Contact wells on a network of wires

(a) A network has the vertices A, B, C, D, E, wires of lengths AB = 1, AC = 2, CD = 1, CE = 2 and DE = 1, and one infinite lead at A, two infinite leads at B, one infinite lead at D and one infinite lead at E. A continuous ψ on it has the energy ∫ψ′² − Σgᵢψ(i)², with g = (1, 1/2, 1/2, 1, 1/2) at the vertices. Enclose the lowest energy E₀.
(b) As in (a), with g = (1, 1/2, 1/2, 1, 2).
(c) As in (a), with g = (1, 1/2, 1/2, 1, 3).

Bounds are rounded outwards (lower ones down, upper ones up). Gaps and percentages come from the rounded numbers as printed.

(a) At fixed values v on the wells, the least ∫(ψ′² + κ²ψ²) is κv·Mv. A stretch of length L adds coth κL to M's diagonal at both ends and −1/sinh κL between them, and a half-line adds 1. So E₀ ≥ −κ² exactly when κM − diag g ≥ 0, and as no off-diagonal entry is positive it is enough that κ(Mv)ᵢ ≥ gᵢvᵢ for one positive v. Rational e^κ makes M rational.

κ = ln 2 gives (coth, 1/sinh) = (5/3, 4/3) for L = 1 and (17/15, 8/15) for L = 2. With v = (1, 1, 1, 1, 1),
  (29/15) ln 2 ≥ 1, as (Mv)₁ = 19/5 − 4/3 − 8/15 = 29/15
  (7/3) ln 2 ≥ 1/2, as (Mv)₂ = −4/3 + 11/3 = 7/3
  (23/15) ln 2 ≥ 1/2, as (Mv)₃ = −8/15 + 59/15 − 4/3 − 8/15 = 23/15
  (5/3) ln 2 ≥ 1, as (Mv)₄ = −4/3 + 13/3 − 4/3 = 5/3
  (29/15) ln 2 ≥ 1/2, as (Mv)₅ = −8/15 − 4/3 + 19/5 = 29/15
so E₀ ≥ −ln²2 > −0.481.

κ = ln(5/3) gives (coth, 1/sinh) = (17/8, 15/8) for L = 1 and (353/272, 225/272) for L = 2. With v = (5, 3, 6, 7, 6),
  (3135/272) ln(5/3) ≥ 5, as (Mv)₁ = 6015/272 − 45/8 − 675/136 = 3135/272
  3 ln(5/3) ≥ 3/2, as (Mv)₂ = −75/8 + 99/8 = 3
  (1659/272) ln(5/3) ≥ 3, as (Mv)₃ = −1125/272 + 963/34 − 105/8 − 675/136 = 1659/272
  (57/4) ln(5/3) ≥ 7, as (Mv)₄ = −45/4 + 147/4 − 45/4 = 57/4
  (1149/136) ln(5/3) ≥ 3, as (Mv)₅ = −675/136 − 105/8 + 3609/136 = 1149/136
so E₀ ≥ −ln²(5/3) > −0.261.

κ = ln(3/2) gives (coth, 1/sinh) = (13/5, 12/5) for L = 1 and (97/65, 72/65) for L = 2. Then v = (1, 1, 1, 1, 1) has Mv = (103/65, 11/5, 63/65, 7/5, 103/65), and κv·Mv = (103/65 + 11/5 + 63/65 + 7/5 + 103/65) ln(3/2) < 1 + 1/2 + 1/2 + 1 + 1/2 = Σgv². So E₀ ≤ −ln²(3/2) < −0.164.

So −0.261 ≤ E₀ ≤ −0.164, a gap of 44% of |E₀|. Numerically (uncertified) E₀ ≈ −0.2181. On the same scale the lower bounds −0.481 and −0.261 miss it by 121% and 20%, and the upper by 25%.

(b) κ = ln 3 gives (coth, 1/sinh) = (5/4, 3/4) for L = 1 and (41/40, 9/40) for L = 2. With v = (1, 1, 1, 1, 1),
  (23/10) ln 3 ≥ 1, as (Mv)₁ = 131/40 − 3/4 − 9/40 = 23/10
  (5/2) ln 3 ≥ 1/2, as (Mv)₂ = −3/4 + 13/4 = 5/2
  (21/10) ln 3 ≥ 1/2, as (Mv)₃ = −9/40 + 33/10 − 3/4 − 9/40 = 21/10
  2 ln 3 ≥ 1, as (Mv)₄ = −3/4 + 7/2 − 3/4 = 2
  (23/10) ln 3 ≥ 2, as (Mv)₅ = −9/40 − 3/4 + 131/40 = 23/10
so E₀ ≥ −ln²3 > −1.207.

κ = ln(11/5) gives (coth, 1/sinh) = (73/48, 55/48) for L = 1 and (7633/7008, 3025/7008) for L = 2. With v = (2, 1, 5, 7, 10),
  (27443/7008) ln(11/5) ≥ 2, as (Mv)₁ = 8433/1168 − 55/48 − 15125/7008 = 27443/7008
  (59/48) ln(11/5) ≥ 1/2, as (Mv)₂ = −55/24 + 169/48 = 59/48
  (6185/1168) ln(11/5) ≥ 5/2, as (Mv)₃ = −3025/3504 + 32405/1752 − 385/48 − 15125/3504 = 6185/1168
  (533/48) ln(11/5) ≥ 7, as (Mv)₄ = −275/48 + 679/24 − 275/24 = 533/48
  (181655/7008) ln(11/5) ≥ 20, as (Mv)₅ = −15125/7008 − 385/48 + 42165/1168 = 181655/7008
so E₀ ≥ −ln²(11/5) > −0.622.

κ = ln 2 gives (coth, 1/sinh) = (5/3, 4/3) for L = 1 and (17/15, 8/15) for L = 2. Then v = (0, 0, 1, 1, 2) has Mv = (−8/15, 0, 23/15, 1/3, 86/15), and κv·Mv = (23/15 + 1/3 + 172/15) ln 2 < 1/2 + 1 + 8 = Σgv². So E₀ ≤ −ln²2 < −0.480.

So −0.622 ≤ E₀ ≤ −0.480, a gap of 26% of |E₀|. Numerically (uncertified) E₀ ≈ −0.5383. On the same scale the lower bounds −1.207 and −0.622 miss it by 124% and 16%, and the upper by 11%.

(c) κ = ln(7/2) gives (coth, 1/sinh) = (53/45, 28/45) for L = 1 and (2417/2385, 392/2385) for L = 2. With v = (1, 1, 1, 1, 1),
  (1147/477) ln(7/2) ≥ 1, as (Mv)₁ = 2537/795 − 28/45 − 392/2385 = 1147/477
  (23/9) ln(7/2) ≥ 1/2, as (Mv)₂ = −28/45 + 143/45 = 23/9
  (1075/477) ln(7/2) ≥ 1/2, as (Mv)₃ = −392/2385 + 7643/2385 − 28/45 − 392/2385 = 1075/477
  (19/9) ln(7/2) ≥ 1, as (Mv)₄ = −28/45 + 151/45 − 28/45 = 19/9
  (1147/477) ln(7/2) ≥ 3, as (Mv)₅ = −392/2385 − 28/45 + 2537/795 = 1147/477
so E₀ ≥ −ln²(7/2) > −1.5695.

κ = ln 3 gives (coth, 1/sinh) = (5/4, 3/4) for L = 1 and (41/40, 9/40) for L = 2. With v = (1, 1, 1, 1, 2),
  (23/10) ln 3 ≥ 1, as (Mv)₁ = 131/40 − 3/4 − 9/40 = 23/10
  (5/2) ln 3 ≥ 1/2, as (Mv)₂ = −3/4 + 13/4 = 5/2
  (15/8) ln 3 ≥ 1/2, as (Mv)₃ = −9/40 + 33/10 − 3/4 − 9/20 = 15/8
  (5/4) ln 3 ≥ 1, as (Mv)₄ = −3/4 + 7/2 − 3/2 = 5/4
  (223/40) ln 3 ≥ 6, as (Mv)₅ = −9/40 − 3/4 + 131/20 = 223/40
so E₀ ≥ −ln²3 > −1.2070.

κ = ln(11/4) gives (coth, 1/sinh) = (137/105, 88/105) for L = 1 and (14897/14385, 3872/14385) for L = 2. Then v = (0, 0, 1, 2, 5) has Mv = (−3872/14385, 0, 1697/4795, 46/21, 70757/4795), and κv·Mv = (1697/4795 + 92/21 + 70757/959) ln(11/4) < 1/2 + 4 + 75 = Σgv². So E₀ ≤ −ln²(11/4) < −1.0233.

So −1.2070 ≤ E₀ ≤ −1.0233, a gap of 18% of |E₀|. Numerically (uncertified) E₀ ≈ −1.02651. On the same scale the lower bounds −1.5695 and −1.2070 miss it by 53% and 18%, and the upper by 0.31%.